Certified correlations of the spin-½ Heisenberg chain of linked squares

Each cell n ∈ ℤ has spins aₙ, bₙ, cₙ and dₙ of length ½ (ħ = 1), and

H = Σₙ [aₙ·bₙ + aₙ·cₙ + bₙ·dₙ + cₙ·dₙ + dₙ·aₙ₊₁].

Bound the mean of O = cₙ·bₙ₊₁, averaged over n, in every ground state, and then other correlations.

Bounds, including those on probabilities, are rounded outwards (lower ones down, upper ones up). Widths and probabilities come from the printed bounds.

The spectrum of O runs from −0.75 to 0.25. A matrix-product state of bond dimension χ = 48 has energy at most U = −2.0889 per cell. A ground state of H is a trial state for H + tΣₙO, so if that operator's energy is at least L(t), then t⟨O⟩ ≥ L(t) − U.

For t = 0.25, that operator is the sum of the translates of

K = a₂·b₂ + 0.2 a₁·c₁ + 0.8 a₂·c₂ + 0.3 b₁·d₁ + 0.7 b₂·d₂ + 0.5 c₁·d₁ + 0.5 c₂·d₂ + 0.7 d₁·a₂ + 0.3 d₂·a₃ + 0.25 c₁·b₂.

The lowest sectors of K begin at −2.1415 for total spin ½, −2.051 for 3/2 and −1.493 for 5/2. So ⟨O⟩ ≥ (−2.142 + 2.0889)/0.25 ≥ −0.213.

For t = −0.25, take

K = 0.05 a₁·b₁ + 0.95 a₂·b₂ + a₂·c₂ + b₁·d₁ + c₁·d₁ + d₁·a₂ − 0.25 c₁·b₂.

The sectors of K begin at −2.0763 for total spin ½, −2.044 for 3/2, −1.063 for 5/2 and 1.1875 for 7/2. So ⟨O⟩ ≤ (−2.077 + 2.0889)/(−0.25) ≤ −0.047.

Averaged over translations, any state's density matrix on the consecutive sites c₁, d₁, a₂, b₂, c₂, d₂, a₃, b₃, c₃, d₃, a₄ (written c₁…a₄) has equal marginals on its first and last seven spins. Minimizing the energy over all such matrices, at round values of t picked with hindsight from the optimization below, gives:

t | L(t) | ⟨O⟩
−0.2 | −2.0730 | ≤ −0.079
−0.1 | −2.0808 | ≤ −0.081
−0.05 | −2.0857 | ≤ −0.064
0.05 | −2.0974 | ≥ −0.170
0.1 | −2.1042 | ≥ −0.153
0.2 | −2.1199 | ≥ −0.155

With t optimized for each side (in places only coarsely), and shown rounded, the interval closes as follows. Each row rests on separate certificates, which are not printed. Widths are fractions of the operator's spectral range.

best cluster tried of each length, by L(0) | L(0) | best t found (lower, upper) | ⟨O⟩ | width | time
a₁…c₂ | −2.111 | 0.34, −0.272 | −0.320 to −0.055 | 27% | 0.08 s
a₁…d₂ | −2.111 | 0.438, −0.23 | −0.289 to −0.062 | 23% | 0.1 s
a₁…a₃ | −2.0964 | 0.242, −0.21 | −0.202 to −0.070 | 13% | 0.3 s
b₁…c₃ | −2.0932 | 0.185, −0.18 | −0.167 to −0.078 | 8.9% | 1 s
c₁…a₄ | −2.0912 | 0.129, −0.114 | −0.152 to −0.082 | 7.0% | 11 s

Without any U, c₁…a₄ allows −0.75 to 0.25; with U = −1.24999 (χ = 1), −0.698 to 0.25; with U = −1.8 (χ = 2), −0.497 to 0.187; with U = −2.0858 (χ = 4), −0.171 to −0.064.

The same method bounds other means. The last two columns, from the density matrix that gives L(0) and from the trial state, are uncertified.

operator | spectral range | proved on c₁…a₄ | width | at L(0) | trial state
aₙ·bₙ | 1 | −0.503 to −0.443 | 6.0% | −0.474 | −0.475
dₙ·aₙ₊₁ | 1 | −0.231 to −0.164 | 6.7% | −0.198 | −0.191
bₙ·cₙ | 1 | 0.2480 to 0.25 | 0.20% | 0.2499 | 0.2500
cₙ·aₙ₊₁ | 1 | 0.097 to 0.144 | 4.7% | 0.121 | 0.114
aₙ·dₙ | 1 | 0.226 to 0.241 | 1.5% | 0.234 | 0.233
cₙ·bₙ₊₁ | 1 | −0.152 to −0.082 | 7.0% | −0.117 | −0.102
aₙ·aₙ₊₁ | 1 | −0.115 to −0.055 | 6.0% | −0.084 | −0.075
aₙ·bₙ₊₁ | 1 | 0.049 to 0.110 | 6.1% | 0.081 | 0.062
dₙ·aₙ₊₂ | 1 | 0.019 to 0.088 | 6.9% | 0.057 | 0.027

These averages over n have consequences. The spins aₙ and bₙ are entangled for at least some n, as −0.443 < −0.25, the limit for separable states, and form a singlet with mean probability 69.3 to 75.3%.